Seven quantum particles joined as a network of 12 bonds: bounds from springs

Seven distinguishable particles of mass 1, except that number 7 has mass 10, move in the two-dimensional continuum at zero total momentum. They are bonded along 12, 14, 16, 23, 25, 34, 35, 36, 45, 46, 57, 67, and H = Σpᵢ²/2mᵢ + Σ_bonds v(r), with ħ = 1. Bound the ground-state energy E for v = ln r and v = r.

Bounds are rounded outwards (lower ones down, upper ones up), and the constants in their formulas in the safe direction. Percentages come from the printed numbers.

If the kinetic energy is at least Σap², with each p conjugate to its bond, then E is at least the sum of the lowest levels e(a) of ap² + v. The naive split divides each particle's 1/2m equally among its bonds. Any springs kr²/2 on the bonds give a split that wastes nothing: if their ground state has ⟨r²⟩ = D on a bond, then a = kD²/2 and p = Σₗ⟨rₗ·r⟩pₗ/⟨r²⟩ (optimized Hall–Post). In the tables D, a and e are rounded down in turn, and sums count each bond of a row. For k = 1 the normal modes' z = ω² solve (5z³ − 46z² + 108z − 40)(z³ − 13z² + 54z − 71) = 0, and are 0.454, 2.75, 3.15, 4.45, 5.59, 5.80, so Σω = ΣD ≈ 10.99.
bonds | naive a | D | a
12 | 1/6 + 1/6 = 1/3 | 1.04675 | 0.54784
14, 23 | 1/6 + 1/8 = 7/24 | 0.97723 | 0.47748
16, 25 | 1/6 + 1/8 = 7/24 | 0.97881 | 0.47903
34 | 1/8 + 1/8 = 1/4 | 0.91198 | 0.41585
35, 46 | 1/8 + 1/8 = 1/4 | 0.90905 | 0.41318
36, 45 | 1/8 + 1/8 = 1/4 | 0.93022 | 0.43265
57, 67 | 1/8 + 1/40 = 3/20 | 0.72051 | 0.25956

For v = ln r, scaling gives e(a) ≥ 0.526508 + (ln a)/2. The best springs obey k ∝ 1/D, solved by iteration (0.06 s) and rounded.
bond | naive e | e at k = 1 | tuned k | D | a | e
12 | −0.0228 | 0.2256 | 0.57 | 1.3452 | 0.5157 | 0.1953
14 (×2) | −0.0896 | 0.1568 | 0.63 | 1.2189 | 0.4680 | 0.1468
16 (×2) | −0.0896 | 0.1585 | 0.64 | 1.2013 | 0.4617 | 0.1400
34 | −0.1667 | 0.0877 | 0.7 | 1.0965 | 0.4208 | 0.0937
35 (×2) | −0.1667 | 0.0845 | 0.72 | 1.0714 | 0.4132 | 0.0845
36 (×2) | −0.1667 | 0.1075 | 0.7 | 1.0970 | 0.4211 | 0.0940
57 (×2) | −0.4221 | −0.1479 | 1 | 0.7671 | 0.2942 | −0.0853
Summing over bonds gives E ≥ −2.0589 (naive), 1.0321 (k = 1) and 1.0490 (tuned k). Parabolas α + 1.69 kr²/2 that touch v lie above it, so envelope theory gives Σα + Σω ≤ −7.0954 + 9.2212 × √1.69, and E ≤ 4.8922. A Gaussian with variances sD has ⟨H⟩ ≤ 2.3053/s + 6 ln s + 1.1681, so E ≤ 1.4289 at s = 0.384. Write it as exp(−ρ²/4s). Any function of this hyperradius ρ sees at most −0.76844∇² + 12 ln ρ − 13.227 in 12 dimensions, the operator that reproduces those terms, so E ≤ 1.3478.
Thus 1.0490 ≤ E ≤ 1.3478. Relative to ⟨T⟩ = 6, the three splits fall short by 57%, 5.3% and 5.0%, and the envelope misses by 59%. Tuning the springs closes 5% of the gap left at k = 1.

For v = r, scaling gives e(a) ≥ 1.73721 a^(1/3). The best springs obey k ∝ 1/√D, solved by iteration (0.05 s) and rounded.
bond | naive e | e at k = 1 | tuned k | D | a | e
12 | 1.204 | 1.42146 | 0.8 | 1.15820 | 0.53657 | 1.41165
14 (×2) | 1.152 | 1.35780 | 0.83 | 1.06917 | 0.47439 | 1.35486
16 (×2) | 1.152 | 1.35927 | 0.83 | 1.06539 | 0.47104 | 1.35167
34 | 1.094 | 1.29667 | 0.87 | 0.98294 | 0.42028 | 1.30126
35 (×2) | 1.094 | 1.29389 | 0.87 | 0.97404 | 0.41270 | 1.29339
36 (×2) | 1.094 | 1.31390 | 0.86 | 0.99697 | 0.42739 | 1.30856
57 (×2) | 0.923 | 1.10814 | 1 | 0.74010 | 0.27387 | 1.12815
Summing over bonds gives E ≥ 13.128 (naive), 15.58413 (k = 1) and 15.58617 (tuned k). Parabolas α + 1.22 kr²/2 that touch v lie above it, so envelope theory gives Σα + Σω ≤ 5.674 + 10.215 × √1.22, and E ≤ 16.957. A Gaussian with variances sD has ⟨H⟩ ≤ 2.5538/s + 14.904 √s, so E ≤ 15.645 at s = 0.49. Functions of its hyperradius see at most −0.85127∇² + 4.3929 ρ in 12 dimensions, so E ≤ 15.631.
Thus 15.58617 ≤ E ≤ 15.631. Relative to the best upper bound, the three splits fall short by 16%, 0.30% and 0.29%, and the envelope misses by 8.5%. Tuning the springs closes 4% of the gap left at k = 1.